Raising a lower bound with T1 and T2 operators, a few at a time: two C–H σ bonds and one lone pair of methoxyamine

Methoxyamine (CH₅NO, SMILES CON). Bond lengths in Å: C–H5, C–H6 1.09. We keep 6 electrons in 5 localized RHF/cc-pVDZ orbitals, and freeze the other 20. Filled in the mean field: 1 = sp(O), 2 = σ(C–H5), 3 = σ(C–H6). Empty: 4 = σ*(C–H5), 5 = σ*(C–H6).

Let a_p and b_p remove an up and a down electron from orbital p, and E_pq = a_p†a_q + b_p†b_q. Then H = Σ h_pq E_pq + ½ Σ (pq|rs) (E_pq E_rs − δ_qr E_ps) is defined by these rounded integrals, with h_pq = h_qp and (pq|rs) = (qp|rs) = (rs|pq). Any others are set to zero. That can drop small repulsion integrals, apart from their mean field, which we add to h. With that and the rounding, this H is only a model of the active space. Energies are in millihartree.
h11 = −2739, h22 = −2674, h33 = −2674, h44 = −1824, h55 = −1824, h12 = 30, h13 = 30, h14 = −4, h15 = −4, h23 = −138, h24 = −252, h25 = −39, h34 = −39, h35 = −252, h45 = −1
(11|11) = 904, (11|22) = 254, (11|33) = 254, (11|44) = 265, (11|55) = 265, (22|22) = 703, (22|33) = 406, (22|44) = 633, (22|55) = 416, (33|33) = 703, (33|44) = 416, (33|55) = 633, (44|44) = 623, (44|55) = 424, (55|55) = 623
(14|14) = 4, (15|15) = 4, (23|23) = 16, (24|24) = 153, (25|25) = 20, (34|34) = 20, (35|35) = 153, (45|45) = 22
(11|12) = 5, (11|13) = 5, (11|14) = 30, (11|15) = 30, (11|23) = −5, (11|24) = 38, (11|25) = −9, (11|34) = −9, (11|35) = 38, (11|45) = −17, (22|12) = −7, (22|13) = −4, (22|14) = −14, (22|15) = −2, (22|23) = 19, (22|24) = 2, (22|25) = 6, (22|34) = 30, (22|35) = 95, (22|45) = 7, (33|12) = −4, (33|13) = −7, (33|14) = −2, (33|15) = −14, (33|23) = 19, (33|24) = 95, (33|25) = 30, (33|34) = 6, (33|35) = 2, (33|45) = 7, (44|12) = −6, (44|13) = −5, (44|14) = −12, (44|15) = −3, (44|23) = 12, (44|25) = 2, (44|34) = 21, (44|35) = 101, (55|12) = −5, (55|13) = −6, (55|14) = −3, (55|15) = −12, (55|23) = 12, (55|24) = 101, (55|25) = 21, (55|34) = 2
(12|24) = −5, (12|35) = −2, (13|24) = −2, (13|35) = −5, (14|34) = −2, (14|35) = −2, (15|24) = −2, (15|25) = −2, (23|24) = 9, (23|25) = 15, (23|34) = 15, (23|35) = 9, (23|45) = 14, (24|25) = 4, (24|34) = −5, (24|35) = 41, (24|45) = −7, (25|34) = 14, (25|35) = −5, (25|45) = 18, (34|35) = 4, (34|45) = 18, (35|45) = −7

E₀ is the lowest energy of this finite-basis H for N↑ = 3 up and N↓ = 3 down electrons. Write u_p = a_p†a_p and d_p = b_p†b_p for the occupations. ⟨H⟩ is linear in the moments, the expectation values of normal-ordered products, which make up the reduced density matrices (RDMs). As H is real, we can take the state to be real, so that a product and its adjoint have the same moment. We also average every state over exchanging up and down, so that ⟨d1⟩ = ⟨u1⟩ and so on. Minimizing ⟨H⟩ over all values of the moments that meet a chosen set of necessary conditions is a semidefinite program, and gives a lower bound (the variational 2-RDM method, or bootstrap).

The N-representability conditions that we impose are:
- Sum rules: ⟨(N↑ − 3)X⟩ = ⟨(N↓ − 3)X⟩ = 0, where X is 1, a_p†a_q or b_p†b_q.
- The square O†O has ⟨O†O⟩ ≥ 0 for every real combination O of the operators in a chosen basis, so that their moment matrix ⟨A†B⟩ is positive semidefinite. It has a block for each way of changing N↑ and N↓, up to exchanging them: a†a (with b†b and 1), a†b, aa, ba, a†a†, a†b†, a and a†. Complete blocks give the P (pair), Q (hole pair) and G (particle–hole) conditions.

For a cubic operator O, the three-body terms cancel in the anticommutator {O†, O} = O†O + OO†, which we take as its square. So ⟨{O†, O}⟩ ≥ 0 is one more condition on the same moments (Erdahl). Cubic operators in the basis get blocks of their own, with entries ⟨{A†, B}⟩. The blocks are a†aa (with b†ba) and b†aa, which if complete give the T2 condition, and aaa and baa, which give T1.

This H is small enough to diagonalize, so we do that first. To make a trial state, we take the main kets of the exact lowest state, and optimize and round their amplitudes. This trial state, which we don't normalize, gives an upper bound. In its kets, pq creates the singlet pair a_p†b_q† + a_q†b_p†, and pp creates a_p†b_p†.
ψ = 1000|11 22 33⟩ − 90|11 22 55⟩ − 90|11 33 44⟩ − 20|11 24 35⟩ − 11|11 25 34⟩ + 9|11 44 55⟩ − 8|11 22 44⟩ − 8|11 23 44⟩ − 8|11 23 55⟩ − 8|11 33 55⟩ − 2|11 22 45⟩ − 2|11 33 45⟩ + |11 25 44⟩ + |11 34 55⟩ − |12 33 55⟩ − |13 22 44⟩ + |14 22 35⟩ + |15 24 33⟩ − |22 33 44⟩ − |22 33 55⟩
Its energy is U ≈ −10270.430, and its correlation energy, counted from its first ket, is 30. The orbitals hold 2.00, 1.98, 1.98, 0.02 and 0.02 electrons. By the gap we mean U minus the lower bound, and by a gain or loss a rise or fall of the lower bound. We also use E₀ to judge our progress and decide when to stop.

We start with every linear and quadratic operator in the basis. The bound is then −10271.332.

At each step we look for single operators or small groups that would rule out the current minimizer, and shortlist them, mainly by cheap estimates that use ψ. We try each candidate by solving again, and keep the one that raises the bound most per operator. Those that we show or work through are picked afterwards: the winner, and a sample that favours large gains and violations. Choices are made before rounding, and ties or very near ties are broken arbitrarily. Gains, losses and computed bounds follow from the rounded gaps, so a very small gain or loss shows as zero. Moments, matrix entries, weights and other diagnostics are each rounded from unrounded values, so they can disagree in the last digits, or show as zero when small. Numbers are computed in floating point unless they are called proved. Proved bounds are rounded outwards, and the windows between them come from the printed numbers, as do percentages. By the minimizer we mean the optimal moments, taken near their analytic centre if they aren't unique.

The dual solution is a certificate: it writes ⟨H⟩ as the bound plus nonnegative terms, such as weighted squares. A term's slack is its value in ψ, so the slacks add up to the gap and show where the bound, or ψ, falls short. In a tight certificate, an operator's square can therefore have a large weight only if the operator nearly annihilates ψ. A certificate's split into squares isn't unique, so squares that we quote in different places can come from different splits. If a square averages to −v at the minimizer, forcing it up to zero should raise the bound by about kv²/2, where k is its stiffness. A new operator often gains more than that, since it allows other squares too. One extra solve gives the stiffness of every square: 1/k = gᵀ(∇²Φ)⁻¹g, where g is the gradient of that average with respect to the independent moments, and Φ = −μ Σ log det is the interior-point solver's barrier, summed over the blocks and scalar inequalities, at the central path's point with μ = gap/200.

Step 1. The gap is 0.902. We try 13 candidates, and show 6.
Terms with most slack, taking at most one from each block: the square of u2 − u3 + d2 − d3 + … with weight 82 has 0.36; the square of a2†b4 − a3†b5 + 0.69 a4†b4 − 0.69 a5†b5 + … with weight 98 has 0.09.
(a) The minimizer has ⟨a4†b4†b5a5⟩ = 0.0026 (0.0015 in ψ; coefficient 44 in ⟨H⟩, counting every term with this moment) and ⟨u4d5⟩ = 0.0011 (0.0006 in ψ). For A = b4†a4a2, B = b4†a5a3 and C = b5†a4a3,
⟨{A†, A}⟩ = ⟨u4⟩ + ⟨u2u4⟩ − ⟨u2d4⟩ − ⟨u4d4⟩ = 0
⟨{A†, B}⟩ = ⟨a2†a4†a5a3⟩ = −0.00004, ⟨{B†, B}⟩ = ⟨u4⟩ + ⟨u3u5⟩ − ⟨u3d4⟩ − ⟨u4d5⟩ = 0.0001
⟨{A†, C}⟩ = −⟨a2†b5†b4a3⟩ = 0.0025, ⟨{B†, C}⟩ = −⟨a4†b4†b5a5⟩ = −0.0026, ⟨{C†, C}⟩ = ⟨u5⟩ + ⟨u3u4⟩ − ⟨u3d5⟩ − ⟨u4d5⟩ = 0.016
So O = A − B − 0.3C has ⟨{O†, O}⟩ = −0.0014, against 0.00016 in ψ.
Adding b4†a4a2, b4†a5a3 and b5†a4a3 would give the enlarged matrix the lowest eigenvalue −0.00072, whose eigenvector's square has stiffness 1800000, which suggests a gain of 0.47. They gain 0.448, though none of them helps alone.
(b) The minimizer has ⟨a2†b2†b3a3⟩ = 0.0026 (0.0014 in ψ; coefficient 32 in ⟨H⟩) and ⟨a2†b5†b4a3⟩ = −0.0025 (−0.0019 in ψ; coefficient 56 in ⟨H⟩). For A = b2†a5a3, B = b2†a4a2 and C = b3†a5a2,
⟨{A†, A}⟩ = ⟨u2⟩ − ⟨u2d3⟩ − ⟨u2d5⟩ + ⟨u3u5⟩ = 0.0000
⟨{A†, B}⟩ = ⟨a2†a4†a5a3⟩ = −0.00004, ⟨{B†, B}⟩ = ⟨u2⟩ + ⟨u2u4⟩ − ⟨u2d2⟩ − ⟨u2d4⟩ = 0.0000
⟨{A†, C}⟩ = −⟨a2†b2†b3a3⟩ = −0.0026, ⟨{B†, C}⟩ = −⟨a2†b5†b4a3⟩ = 0.0025, ⟨{C†, C}⟩ = ⟨u3⟩ + ⟨u2u5⟩ − ⟨u2d3⟩ − ⟨u3d5⟩ = 0.016
So O = A − 0.9B + 0.3C has ⟨{O†, O}⟩ = −0.0014, against 0.00024 in ψ.
Adding b2†a4a2, b2†a5a3 and b3†a5a2 would give eigenvalue −0.00071 and stiffness 2000000, so we expect 0.50. They gain 0.462, though none of them helps alone.
(c) The minimizer has ⟨a2†b2†b3a3⟩ = 0.0026 (0.0014 in ψ; coefficient 32 in ⟨H⟩) and ⟨u3d5⟩ = 0.00035 (0.00061 in ψ). For A = b3a5a3 and B = b2a5a2,
⟨{A†, A}⟩ = 1 − 2⟨u3⟩ − ⟨u5⟩ + ⟨u3u5⟩ + ⟨u3d3⟩ + ⟨u3d5⟩ = 0.00003
⟨{A†, B}⟩ = ⟨a2†b2†b3a3⟩ = 0.0026, ⟨{B†, B}⟩ = 1 − 2⟨u2⟩ − ⟨u5⟩ + ⟨u2u5⟩ + ⟨u2d2⟩ + ⟨u2d5⟩ = 0.016
So O = A − 0.2B has ⟨{O†, O}⟩ = −0.00037, against 0.00021 in ψ.
Adding b2a5a2 and b3a5a3 would give eigenvalue −0.00038 and stiffness 1800000, so we expect 0.13. They gain 0.085, though neither helps alone.
Gains from other candidates: a2†a5a3, b3†b2a5 and b4†b5a5 → 0.353; b3a4a2, b2a5a2 and b3a5a3 → 0.459; b4a4a2, b5a5a2 and b4a5a3 → 0.448.
We keep b2†a4a2, b2†a5a3 and b3†a5a2. Since b3†a5a2 puts an electron into the nearly full σ(C–H6), and its adjoint puts an electron into the nearly full σ(C–H5), both nearly annihilate ψ, and its square averages to only 0.016 there. The new certificate has b3†a5a2 in the square of b2†a5a3 − 0.99 b2†a4a2 + 0.24 b3†a5a2, with weight 525.

Step 2. The gap is 0.440. We try 20 candidates, and show 8.
Slack in each block or other part of the certificate, leaving out any that rounds to zero: a†a 0.217, a†b 0.046, ba 0.064, a†a† 0.022, a†b† 0.034, b†aa 0.057.
Terms with most slack: the square of u2 + d2 + 0.99 u4 + 0.99 d4 + … with weight 60 has 0.10; the square of b2†a5a3 − 0.99 b2†a4a2 + 0.24 b3†a5a2 with weight 525 has 0.06; the square of b5a3 − b3a5 − 0.82 b4a2 + 0.82 b2a4 + … with weight 30 has 0.037.
(a) The minimizer has ⟨a2†a5†a4a3⟩ = −0.0040 (−0.0035 in ψ; coefficient −108 in ⟨H⟩) and ⟨a4†b5†b4a5⟩ = 0.00019 (0.00044 in ψ; coefficient 44 in ⟨H⟩). For A = b4†a4a3, B = b5†a5a3, C = b5†a4a2 and D = b4†a5a2,
⟨{A†, A}⟩ = ⟨u4⟩ + ⟨u3u4⟩ − ⟨u3d4⟩ − ⟨u4d4⟩ = 0.00075
⟨{A†, B}⟩ = −⟨a4†b5†b4a5⟩ = −0.00019, ⟨{B†, B}⟩ = ⟨u5⟩ + ⟨u3u5⟩ − ⟨u3d5⟩ − ⟨u5d5⟩ = 0.0004
⟨{A†, C}⟩ = −⟨a2†b4†b5a3⟩ = 0.00035, ⟨{B†, C}⟩ = ⟨a2†a4†a5a3⟩ = −0.0002, ⟨{C†, C}⟩ = ⟨u5⟩ + ⟨u2u4⟩ − ⟨u2d5⟩ − ⟨u4d5⟩ = 0.0001
⟨{A†, D}⟩ = ⟨a2†a5†a4a3⟩ = −0.00401, ⟨{B†, D}⟩ = −⟨a2†b5†b4a3⟩ = 0.0022, ⟨{C†, D}⟩ = −⟨a4†b4†b5a5⟩ = −0.0021, ⟨{D†, D}⟩ = ⟨u4⟩ + ⟨u2u5⟩ − ⟨u2d4⟩ − ⟨u4d5⟩ = 0.0155
So O = A − 0.6B + 0.5C + 0.4D has ⟨{O†, O}⟩ = −0.0010, against 0.00008 in ψ.
Adding b4†a5a2, b4†a4a3, b5†a4a2 and b5†a5a3 would give eigenvalue −0.00055 and stiffness 510000, so we expect 0.077. They gain 0.141.
(b) The minimizer has ⟨a2†a5†a4a3⟩ = −0.0040 (−0.0035 in ψ; coefficient −108 in ⟨H⟩) and ⟨u3u4⟩ = 0.00815 (0.00842 in ψ). For A = b3†a4a3 and B = b3†a5a2,
⟨{A†, A}⟩ = ⟨u3⟩ + ⟨u3u4⟩ − ⟨u3d3⟩ − ⟨u3d4⟩ = 0.00067
⟨{A†, B}⟩ = ⟨a2†a5†a4a3⟩ = −0.00401, ⟨{B†, B}⟩ = ⟨u3⟩ + ⟨u2u5⟩ − ⟨u2d3⟩ − ⟨u3d5⟩ = 0.0156
So O = A + 0.3B has ⟨{O†, O}⟩ = −0.00033, against 0.00024 in ψ.
Adding b3†a4a3 would give eigenvalue −0.00035 and stiffness 430000, so we expect 0.026. It gains 0.033.
Gains from other candidates: b2†a5a4 → 0.006; b4†a3a2 → 0.022; b4†a5a2 → 0.008; b5†a5a4 → 0.034; b5a4a2, b4a5a2, b4a4a3 and b5a5a3 → 0.126; b5a5a3 and b2a5a4 → 0.019.
We keep b4†a5a2, b4†a4a3, b5†a4a2 and b5†a5a3. Since b4†a5a2 takes an electron from the nearly empty σ*(C–H6), and its adjoint puts an electron into the nearly full σ(C–H5), both nearly annihilate ψ, and its square averages to only 0.016 there. The new certificate has b4†a5a2 in the square of b5†a5a3 − 0.91 b5†a4a2 − 0.38 b4†a4a3 − 0.33 b4†a5a2 + 0.1 b2†a5a3 + …, with weight 427, and its cross terms with b4†a5a2 supply 27 of the coefficient 36 of ⟨a2†b2†b4a3⟩ in ⟨H⟩.

Step 3. The gap is 0.299. We try 23 candidates.
Terms with most slack: the square of a3†a5 + b3†b5 − 0.97 a2†a4 − 0.97 b2†b4 + … with weight 117 has 0.08; the square of b5†a5a3 − 0.97 b5†a4a2 − 0.23 b4†a5a2 + 0.21 b2†a5a3 + … with weight 477 has 0.035.
As a check, we then solve for each operator not yet in block b†aa, with these gains: b1†a2a1 → 0.000; b1†a3a1 → 0.000; b1†a4a1 → 0.000; b1†a5a1 → 0.000; b1†a3a2 → 0.000; b1†a4a2 → 0.000; b1†a5a2 → 0.000; b1†a4a3 → 0.000; b1†a5a3 → 0.000; b1†a5a4 → 0.000; b2†a2a1 → 0.000; b2†a3a1 → 0.000; b2†a4a1 → 0.000; b2†a5a1 → 0.000; b2†a3a2 → 0.073; b2†a5a2 → 0.000; b2†a4a3 → 0.000; b2†a5a4 → 0.000; b3†a2a1 → 0.000; b3†a3a1 → 0.000; b3†a4a1 → 0.000; b3†a5a1 → 0.001; b3†a3a2 → 0.001; b3†a4a2 → 0.004; b3†a4a3 → 0.005; b3†a5a3 → 0.001; b3†a5a4 → 0.010; b4†a2a1 → 0.000; b4†a3a1 → 0.000; b4†a4a1 → 0.000; b4†a5a1 → 0.000; b4†a3a2 → 0.000; b4†a4a2 → 0.000; b4†a5a3 → 0.001; b4†a5a4 → 0.003; b5†a2a1 → 0.000; b5†a3a1 → 0.001; b5†a4a1 → 0.000; b5†a5a1 → 0.000; b5†a3a2 → 0.000; b5†a5a2 → 0.000; b5†a4a3 → 0.000; b5†a5a4 → 0.101.
The best of these is also the best of our candidates. We keep b5†a5a4, which takes two electrons from σ*(C–H5) and σ*(C–H6) and puts one into σ*(C–H6).

Step 4. The gap is 0.198. We try 31 candidates, and show 10.
(a) For A = b3a5a4 and B = b5a5a2,
⟨{A†, A}⟩ = 1 − ⟨u3⟩ − ⟨u4⟩ − ⟨u5⟩ + ⟨u3d4⟩ + ⟨u3d5⟩ + ⟨u4u5⟩ = 0.000038
⟨{A†, B}⟩ = ⟨a2†b5†b3a4⟩ = 0.00133, ⟨{B†, B}⟩ = 1 − ⟨u2⟩ − 2⟨u5⟩ + ⟨u2u5⟩ + ⟨u2d5⟩ + ⟨u5d5⟩ = 0.0159
So O = A − 0.1B has ⟨{O†, O}⟩ = −0.000069, against 0.0000052 in ψ.
Adding b5a5a2 and b3a5a4 would give eigenvalue −0.000072 and stiffness 3400000, so we expect 0.009. They gain 0.010, though neither helps alone.
(b) For A = b3†a3a2, B = b4†a4a2 and C = b2†a3a2,
⟨{A†, A}⟩ = ⟨u3⟩ + ⟨u2u3⟩ − ⟨u2d3⟩ − ⟨u3d3⟩ = 0.00003
⟨{A†, B}⟩ = −⟨a3†b4†b3a4⟩ = 0.00028, ⟨{B†, B}⟩ = ⟨u4⟩ + ⟨u2u4⟩ − ⟨u2d4⟩ − ⟨u4d4⟩ = 0.00029
⟨{A†, C}⟩ = ⟨a2†a3⟩ − ⟨d2a2†a3⟩ − ⟨d3a2†a3⟩ = −0.00006, ⟨{B†, C}⟩ = −⟨a2†b4†b3a4⟩ = 0, ⟨{C†, C}⟩ = ⟨u2⟩ + ⟨u2u3⟩ − ⟨u2d2⟩ − ⟨u2d3⟩ = 0.0001
So O = A − 0.6B + 0.2C has ⟨{O†, O}⟩ = −0.00022, against 0.000026 in ψ.
Adding b2†a3a2, b3†a3a2 and b4†a4a2 would give eigenvalue −0.00023 and stiffness 620000, so we expect 0.016. They gain 0.031, and separately they gain 0.002, 0.004 and 0.001.
Gains from other candidates: b2†a3a2 → 0.002; b3†a5a1 → 0.002; b3†a3a2 → 0.004; b3†a3a2 and b4†a4a2 → 0.020; b3†a4a2 → 0.008; b3†a5a3 and b4†a5a4 → 0.020; b5†a3a1 → 0.002; b2a4a2, b4a5a3 and b3a5a4 → 0.013.
We keep b2†a3a2, b3†a3a2 and b4†a4a2.

Step 5. The gap is 0.167. We try 28 candidates, and show 9.
(a) The minimizer has ⟨a2†a5†a4a3⟩ = −0.00378 (−0.00351 in ψ; coefficient −108 in ⟨H⟩). For A = b3†a4a3, B = b3†a5a2, C = b2†a4a3 and D = b4†a3a2,
⟨{A†, A}⟩ = ⟨u3⟩ + ⟨u3u4⟩ − ⟨u3d3⟩ − ⟨u3d4⟩ = 0.000990
⟨{A†, B}⟩ = ⟨a2†a5†a4a3⟩ = −0.003782, ⟨{B†, B}⟩ = ⟨u3⟩ + ⟨u2u5⟩ − ⟨u2d3⟩ − ⟨u3d5⟩ = 0.01581
⟨{A†, C}⟩ = ⟨a2†a3⟩ − ⟨d3a2†a3⟩ − ⟨d4a2†a3⟩ = 0.00000, ⟨{B†, C}⟩ = 0, ⟨{C†, C}⟩ = ⟨u2⟩ − ⟨u2d3⟩ − ⟨u2d4⟩ + ⟨u3u4⟩ = 0.0158
⟨{A†, D}⟩ = ⟨a2†b3†b4a4⟩ = 0.0078, ⟨{B†, D}⟩ = −⟨a3†b3†b5a4⟩ = 0.0022, ⟨{C†, D}⟩ = ⟨a2†b2†b4a4⟩ = −0.089, ⟨{D†, D}⟩ = ⟨u4⟩ + ⟨u2u3⟩ − ⟨u2d4⟩ − ⟨u3d4⟩ = 0.98
So O = A + 0.24B − 0.1C − 0.02D has ⟨{O†, O}⟩ = −0.000054, against 0.000014 in ψ.
Adding b2†a4a3, b3†a4a3 and b4†a3a2 would give eigenvalue −0.00016 and stiffness 880000, so we expect 0.011. They gain 0.055, and separately they gain 0.003, 0.002 and 0.007.
(b) The minimizer has ⟨a2†a5†a4a3⟩ = −0.00378 (−0.00351 in ψ; coefficient −108 in ⟨H⟩). For A = b4†a4a3, B = b3†a4a2 and C = b4†a5a2,
⟨{A†, A}⟩ = ⟨u4⟩ + ⟨u3u4⟩ − ⟨u3d4⟩ − ⟨u4d4⟩ = 0.000907
⟨{A†, B}⟩ = −⟨a2†b4†b3a3⟩ = 0.000100, ⟨{B†, B}⟩ = ⟨u3⟩ + ⟨u2u4⟩ − ⟨u2d3⟩ − ⟨u3d4⟩ = 0.00012
⟨{A†, C}⟩ = ⟨a2†a5†a4a3⟩ = −0.00378, ⟨{B†, C}⟩ = −⟨a3†b5†b4a4⟩ = 0.00003, ⟨{C†, C}⟩ = ⟨u4⟩ + ⟨u2u5⟩ − ⟨u2d4⟩ − ⟨u4d5⟩ = 0.0159
So O = A − 0.6B + 0.24C has ⟨{O†, O}⟩ = −0.000077, against 0.000093 in ψ.
Adding b3†a4a2 would give eigenvalue −0.00010 and stiffness 500000, so we expect 0.003. It gains 0.005.
Gains from other candidates: b2†a4a3 → 0.003; b2†a5a4 → 0.001; b3†a5a3 → 0.004; b3†a5a4 → 0.011; b4†a3a2 → 0.007; b4†a5a4 → 0.007; b5†a4a3 → 0.004.
We keep b2†a4a3, b3†a4a3 and b4†a3a2.

Step 6. The gap is 0.112. We try 29 candidates, and show 9.
Slack by part: a†a 0.056, a†b 0.014, ba 0.008, a†a† 0.003, a†b† 0.010, b†aa 0.021.
add | lowest eigenvector of the enlarged matrix | eigenvalue −v | eigenvector's square in ψ | k | kv²/2 | gain
b3†a4a2 | 0.7 b3†a4a2 − 0.3 b4†a4a2 + 0.3 b3†a3a2 − 0.3 b5†a4a2 + … | −0.00010 | 0.000009 | 1100000 | 0.006 | 0.016
b3†a5a4 | 0.5 b4†a4a2 − 0.5 b5†a4a2 + 0.5 b2†a4a2 + 0.009 b3†a5a4 + … | −0.000016 | 0.0000060 | 14000000 | 0.002 | 0.003
b4†a3a1 | 0.6 b2†a5a3 + 0.6 b3†a4a3 − 0.5 b4†a4a3 − 0.003 b4†a3a1 + … | −0.0000068 | 0.0000073 | 53000000 | 0.001 | 0.002
b4†a5a4 | 0.7 b4†a5a4 + 0.4 b4†a4a3 − 0.4 b5†a5a3 + 0.3 b5†a4a2 + … | −0.00010 | 0.000007 | 940000 | 0.005 | 0.011
b5†a3a1 | 0.7 b2†a5a3 + 0.6 b3†a4a3 − 0.2 b5†a5a3 − 0.003 b5†a3a1 + … | −0.0000080 | 0.0000082 | 46000000 | 0.001 | 0.002
b5†a4a1 | 0.6 b4†a4a3 + 0.6 b5†a5a4 + 0.4 b5†a4a2 + 0.02 b5†a4a1 + … | −0.0000031 | 0.000011 | 100000000 | <0.001 | 0.002
b5†a5a2 | 0.6 b3†a4a3 + 0.5 b2†a4a2 + 0.4 b4†a4a2 + 0.3 b5†a5a2 + … | −0.000011 | 0.0000027 | 15000000 | 0.001 | 0.002
b5†a4a3 | 0.6 b2†a4a2 + 0.4 b3†a3a2 + 0.4 b4†a4a2 − 0.09 b5†a4a3 + … | −0.000028 | 0.0000090 | 7800000 | 0.003 | 0.008
b2a5a2, b3a5a3, b4a5a3 | b3a5a3 − 0.3 b4a5a3 − 0.1 b2a5a2 | −0.000020 | 0.000024 | 5700000 | 0.001 | 0.002
We keep b3†a4a2, which takes two electrons from σ(C–H5) and σ*(C–H5) and puts one into σ(C–H6).

Step 7. The gap is 0.096. We try 29 candidates, and show 8.
Terms with most slack: the square of a2†a4 + b2†b4 + 0.93 a3†a5 + 0.93 b3†b5 + … with weight 162 has 0.021; the square of b4†a4a3 + 0.82 b5†a4a2 + 0.59 b2†a3a2 + 0.41 b4†a5a2 + … with weight 341 has 0.007.
add | eigenvector | −v | in ψ | k | kv²/2 | gain
b3†a5a1 | 0.7 b3†a4a3 + 0.5 b2†a5a3 − 0.3 b5†a5a3 − 0.04 b3†a5a1 + … | −0.000011 | 0.0000095 | 55000000 | 0.003 | 0.003
b3†a5a4 | 0.6 b3†a4a2 − 0.6 b5†a4a2 + 0.3 b4†a4a2 + 0.012 b3†a5a4 + … | −0.000035 | 0.000011 | 8600000 | 0.005 | 0.008
b4†a5a1 | 0.8 b4†a4a3 + 0.4 b5†a4a2 + 0.3 b2†a3a2 − 0.024 b4†a5a1 + … | −0.0000044 | 0.000010 | 120000000 | 0.001 | 0.002
b4†a5a3 | 0.6 b2†a5a3 − 0.4 b3†a3a2 − 0.4 b3†a4a3 − 0.2 b4†a5a3 + … | −0.0000082 | 0.0000070 | 54000000 | 0.002 | 0.004
b4†a5a4 | 0.7 b4†a5a4 + 0.4 b4†a4a3 + 0.3 b5†a4a2 − 0.3 b5†a5a3 + … | −0.000076 | 0.0000067 | 1100000 | 0.003 | 0.006
b5†a2a1 | 0.6 b3†a4a2 − 0.4 b5†a5a4 − 0.4 b5†a4a2 − 0.003 b5†a2a1 + … | −0.0000067 | 0.0000092 | 77000000 | 0.002 | 0.003
b5†a3a2 | 0.6 b3†a4a2 + 0.5 b2†a3a2 + 0.5 b5†a5a3 − 0.005 b5†a3a2 + … | −0.000012 | 0.000014 | 33000000 | 0.002 | 0.004
b3a4a2, b2a5a2, b2a4a3 | 0.7 b3a4a2 − 0.7 b2a4a3 − 0.07 b2a5a2 | −0.0000045 | 0.0000044 | 28000000 | <0.001 | 0.000
We keep b3†a5a4, which takes two electrons from σ*(C–H5) and σ*(C–H6) and puts one into σ(C–H6).

Step 8. The gap is 0.088. We try 29 candidates, and show 6.
add | eigenvector | −v | in ψ | k | kv²/2 | gain
b1†a5a4 | 0.8 b4†a4a3 + 0.5 b5†a4a2 + 0.3 b5†a5a4 − 0.004 b1†a5a4 + … | −0.000012 | 0.000011 | 56000000 | 0.004 | 0.005
b2†a5a2 | 0.5 b2†a3a2 − 0.5 b5†a4a2 + 0.5 b3†a4a2 + 0.4 b2†a5a2 + … | −0.000022 | 0.000022 | 3600000 | 0.001 | 0.004
b3†a5a1 | 0.7 b3†a4a3 + 0.5 b2†a5a3 − 0.3 b5†a5a3 − 0.04 b3†a5a1 + … | −0.000011 | 0.0000084 | 71000000 | 0.004 | 0.004
b4†a5a4 | 0.7 b4†a5a4 + 0.5 b4†a4a3 + 0.3 b5†a4a2 − 0.3 b5†a5a3 + … | −0.000056 | 0.0000063 | 1200000 | 0.002 | 0.004
b5†a3a1 | 0.7 b3†a4a3 + 0.5 b2†a5a3 − 0.3 b5†a5a3 − 0.003 b5†a3a1 + … | −0.000010 | 0.0000084 | 75000000 | 0.004 | 0.004
b4a5a2, b4a4a3, b5a5a3 | 0.9 b4a5a2 − 0.4 b5a5a3 + 0.2 b4a4a3 | −0.0000049 | 0.0000048 | 43000000 | 0.001 | 0.000
We keep b1†a5a4, which takes two electrons from σ*(C–H5) and σ*(C–H6) and puts one into sp(O).

Step 9. The gap is 0.083. We try 29 candidates, and show 8.
Slack by part: a†a 0.033, a†b 0.012, ba 0.006, a†a† 0.002, a†b† 0.009, b†aa 0.021.
add | eigenvector | −v | in ψ | k | kv²/2 | gain
b1†a4a2 | 0.6 b3†a4a3 + 0.4 b5†a5a4 + 0.3 b3†a3a2 − 0.2 b1†a4a2 + … | −0.0000089 | 0.000013 | 12000000 | <0.001 | 0.002
b2†a5a1 | 0.6 b4†a4a3 + 0.5 b5†a4a2 + 0.4 b5†a5a4 + 0.09 b2†a5a1 + … | −0.0000040 | 0.0000092 | 150000000 | 0.001 | 0.003
b2†a5a2 | 0.6 b2†a3a2 − 0.5 b5†a4a2 + 0.5 b3†a4a2 + 0.3 b2†a5a2 + … | −0.000020 | 0.000020 | 4100000 | 0.001 | 0.004
b4†a5a3 | 0.5 b4†a4a2 + 0.5 b2†a5a3 − 0.4 b3†a3a2 − 0.2 b4†a5a3 + … | −0.0000066 | 0.0000050 | 78000000 | 0.002 | 0.003
b4†a5a4 | 0.7 b4†a5a4 + 0.5 b4†a4a3 + 0.3 b5†a4a2 − 0.3 b5†a5a3 + … | −0.000060 | 0.0000088 | 1200000 | 0.002 | 0.006
b5†a2a1 | 0.6 b5†a4a2 + 0.5 b5†a5a4 − 0.5 b3†a4a2 + 0.003 b5†a2a1 + … | −0.0000075 | 0.000010 | 75000000 | 0.002 | 0.004
b5†a3a1 | 0.5 b5†a5a4 + 0.5 b3†a4a3 + 0.5 b2†a5a3 − 0.002 b5†a3a1 + … | −0.0000047 | 0.0000074 | 130000000 | 0.001 | 0.002
b5†a3a2 | 0.7 b3†a4a2 − 0.5 b5†a4a2 + 0.3 b2†a3a2 − 0.003 b5†a3a2 + … | −0.0000045 | 0.0000070 | 110000000 | 0.001 | 0.002
We keep b4†a5a4, which takes two electrons from σ*(C–H5) and σ*(C–H6) and puts one into σ*(C–H5). The new certificate has b4†a5a4 in the square of b3†a4a3 − 0.76 b4†a5a4 − 0.56 b2†a5a3 − 0.13 b5†a4a2 + …, with weight 336, and its cross terms with b4†a5a4 supply 68 of the coefficient 72 of ⟨a2†b4†b5a5⟩ in ⟨H⟩.

With 18 operators added, the bound is −10270.507 and the gap is 0.077. We stop here, because little is left to gain in this way.

To judge what completing one block would gain, we can add up kv²/2 over the negative eigenvectors that it would have at the last minimizer:
block | lowest eigenvalue | Σ kv²/2 | gain
a†aa | −0.00013 | 0.11 | 0.058
b†aa | −0.000044 | 0.017 | 0.035
aaa | 0 | 0 | 0.000
baa | −0.000043 | 0.020 | 0.031
Completing every cubic block would leave a gap of 0.019.

To see which of the first 8 choices still matter, we take each out of the final basis in turn:
operators | gain when added | loss if removed now
b2†a4a2, b2†a5a3, b3†a5a2 | 0.462 | 0.057
b4†a5a2, b4†a4a3, b5†a4a2, b5†a5a3 | 0.141 | 0.046
b5†a5a4 | 0.101 | 0.004
b2†a3a2, b3†a3a2, b4†a4a2 | 0.031 | 0.035
b2†a4a3, b3†a4a3, b4†a3a2 | 0.055 | 0.053
b3†a4a2 | 0.016 | 0.016
b3†a5a4 | 0.008 | 0.007
b1†a5a4 | 0.005 | 0.007

A cheaper search takes the candidate with the highest score per operator at each step, without trying the others. Let −v be the lowest eigenvalue that the candidate's block would have at the minimizer, and s the average in ψ of that eigenvector's square. From the same start, each score picks up to 14 operators, and stops sooner if it finds no candidate that fits. These are its picks, and the gap after each:
By the violation v: b4†a4a2, b4†a5a3 and b5†a4a3 → 0.454; b5†a5a2 → 0.334; b3†a3a2 → 0.266; b2†a5a3 → 0.258; b5†a5a4 → 0.223; b2†a4a2 → 0.214; b4†a3a2 → 0.180; b4†a5a4 → 0.177; b3†a4a2 → 0.160; b2†a3a2 → 0.154; b2†a5a4 → 0.133; b4†a4a3 → 0.119.
By the relative violation v/(v + s): b2†a5a3 and b5†a5a4 → 0.853; b3†a5a2 → 0.767; b3†a4a3 → 0.474; b2†a4a2 → 0.342; b4†a5a3 → 0.330; b3†a3a2 → 0.325; b4†a4a2 → 0.315; b5†a4a3 → 0.262; b5†a5a2 → 0.208; b4†a5a4 → 0.205; b4†a3a2 → 0.157; b2†a4a3 → 0.118; b3†a4a2 → 0.100.
By their product v²/(v + s): b4a4a2, b5a5a2 and b4a5a3 → 0.454; b5a4a3 → 0.334; b3a5a4 → 0.268; b5a3a2 and b2a5a3 → 0.251; b2a4a2 → 0.215; b4a5a4 → 0.180; b4a3a2 → 0.177; b5a4a2 and b4a4a3 → 0.166; b2a3a2 → 0.129; b4a5a2 → 0.120.
By the estimate kv²/2, capped at gap × v/(v + s): b3a4a2, b2a5a2 and b3a5a3 → 0.443; b4a3a2 → 0.410; b2a4a3 → 0.350; b5a5a4 → 0.306; b3a4a3 → 0.236; b5a3a2 → 0.203; b5a5a2 → 0.176; b5a4a3 → 0.167; b2a3a2 → 0.164; b4a5a3 → 0.159; b4a4a3 → 0.154; b5a4a2 → 0.128.
The search above left 0.112 after 14 operators.

The sum-of-squares certificate for the conditions that we chose, rounded to rational numbers and verified in exact arithmetic, proves E₀ ≥ −10270.508. These are some of its main squares:
weight | operator | slack
629 | a3†b3† + 0.09 a5†b5† + 0.07 a1†b5† + 0.07 a5†b1† + … | 0.002
623 | a2†b2† + 0.24 a2†b3† + 0.24 a3†b2† + 0.09 a4†b4† + … | 0.004
717 | b2†a4a2 + 0.19 b4†a4a2 + 0.17 b5†a5a4 − 0.15 b3†a3a2 + … | 0.002
605 | b2†a5a3 − 0.6 b3†a4a3 + 0.33 b3†a4a2 + 0.24 b4†a5a4 + … | 0.003
517 | b4†a4a3 + 0.61 b5†a4a2 + 0.33 b4†a5a2 + 0.3 b2†a3a2 + … | 0.006
238 | b3†a4a3 − 0.72 b4†a5a4 − 0.56 b5†a4a2 + 0.48 b5†a5a4 + … | 0.003
To see why a3†b3† and a5†b5† go together, note that a3†b3†|11 22 55⟩ = a5†b5†|11 22 33⟩. These kets have amplitudes −90 and 1000 in ψ, so they cancel in a3†b3† + 0.09 a5†b5†. Its square averages to 0.000075 in ψ, against 0.0081 for a3†b3† alone.
Note that a2†b2†|11 33 44⟩ = a4†b4†|11 22 33⟩. These kets have amplitudes −90 and 1000 in ψ, so they cancel in a2†b2† + 0.09 a4†b4†. Its square averages to 0.000075 in ψ, against 0.0081 for a2†b2† alone.

With the trial state, we have proved −10270.508 ≤ E₀ ≤ −10270.429, a window of 0.079, or 0.26% of ψ's correlation energy. Our earlier diagonalization gave E₀ ≈ −10270.449, so the lower bound is off by 0.059 and the upper by 0.020.